Random springs in a harmonic Laves graph: the zero-point energy

Atoms of mass 1 on the infinite Laves graph (the cubic (10,3)-a net) have one displacement x each. A site has 3 neighbours. A bond costs ½K(x_i − x_j)², with K = 1. Independently, with probability 1/4, each bond has its stiffness multiplied by 4.
Bound the quantum ground-state energy per atom, e, with ħ = 1.

Bounds and ranges, including those in percent, are rounded outwards (lower ends down, upper ends up). Gaps and other percentages come from the printed bounds.

Let ξ = 1 or 4 be the factor on a bond's stiffness, so that ξ_k = ⟨ξᵏ⟩ = 7/4, 19/4, 67/4, 259/4, 1027/4. With D the force-constant matrix in mass-weighted coordinates, e = ½ tr √D per atom. This is 0.81909 to 0.81918 if every ξ = 1, and 1.63818 to 1.63835 if every ξ = 4. It is jointly concave in the ξ's and, as a trace norm, jointly convex in their square roots. By Jensen's inequality, the uniform crystal with ξ = 7/4 gives e ≤ 1.0837, and that with ξ = 25/16 = ⟨√ξ⟩² gives e ≥ 1.0238. The latter is also the energy of two pure domains, up to rounding.

At most μ₀ = 1 mode per atom can have ω > 0. The moments μ_k = tr Dᵏ per atom are sums over closed walks on the springs. Staying on one has the weight K(1/m_i + 1/m_j), and stepping to another at the same atom ±K/m. Using one bond j times brings a factor ξ_j:
μ₁ = 3ξ₁ = 21/4
μ₂ = 6ξ₂ + 6ξ₁² = 375/8
μ₃ = 12ξ₃ + 36ξ₁ξ₂ + 6ξ₁³ = 17037/32
μ₄ = 24ξ₄ + 96ξ₁ξ₃ + 54ξ₂² + 84ξ₁²ξ₂ = 108933/16
μ₅ = 48ξ₅ + 240ξ₁ξ₄ + 300ξ₂ξ₃ + 300ξ₁²ξ₃ + 330ξ₁ξ₂² + 60ξ₁³ξ₂ = 5973381/64

Now 2e sums ω over the modes, and μ_k sums ω²ᵏ. By Hölder's inequality, e ≤ ½√(μ₀μ₁) ≤ 1.1457 and e ≥ ½√(μ₁³/μ₂) ≥ 0.8784. Polynomials that are nonnegative for ω ≥ 0 and have no odd power beyond ω, summed over the modes, do better:
(ω − 1.5)²(ω − 3.5)²(ω² + 10ω + 30.25) = ω⁶ − 34.25ω⁴ + 576.4375ω² − 1312.5ω + 833.765625 ≥ 0, so 2625e ≤ 833.765625μ₀ + 576.4375μ₁ − 34.25μ₂ + μ₃, or e ≤ 1.0618.
ω(ω − 2)²(ω − 4)²(11ω³ + 132ω² + 556ω + 864) = 11ω⁸ − 456ω⁶ + 6576ω⁴ − 47360ω² + 55296ω ≥ 0, so 110592e ≥ 47360μ₁ − 6576μ₂ + 456μ₃ − 11μ₄, or e ≥ 0.9790.

Such polynomials with n double roots need the moments up to μ_2n, and the best roots are Gauss nodes. The moments are exact, from an expansion in the fluctuations of ξ with the listed number of terms.
n | μ_2n/μ_(2n−1) | terms | e ≥ | e ≤ | gap/upper bound | seconds from n − 1 to n
2 | 12.8 | 61 | 0.9886 | 1.0614 | 6.9% | 0.002
3 | 14.4 | 326 | 1.0181 | 1.0496 | 3.0% | 0.005
4 | 15.4 | 1676 | 1.0295 | 1.0453 | 1.5% | 0.007
5 | 16.1 | 8461 | 1.0360 | 1.0440 | 0.77% | 0.03
6 | 16.6 | 42205 | 1.0386 | 1.0434 | 0.46% | 0.2
8 | 17.4 | 1036867 | 1.04103 | 1.04290 | 0.18% | 6
In all, 1.04103 ≤ e ≤ 1.04290.

The random mixture lies 1.6% to 1.9% above two pure domains. At other probabilities, with n = 7:
probability | μ₁ | μ₂ | e ≥ | e ≤ | excess over domains
0.1 | 3.9 | 25.14 | 0.90764 | 0.91029 | 0.7% to 1.1%
0.5 | 7.5 | 88.5 | 1.25256 | 1.25488 | 1.9% to 2.2%
0.75 | 9.75 | 136.875 | 1.45201 | 1.45368 | 1.2% to 1.5%
0.9 | 11.1 | 169.14 | 1.56500 | 1.56627 | 0.55% to 0.65%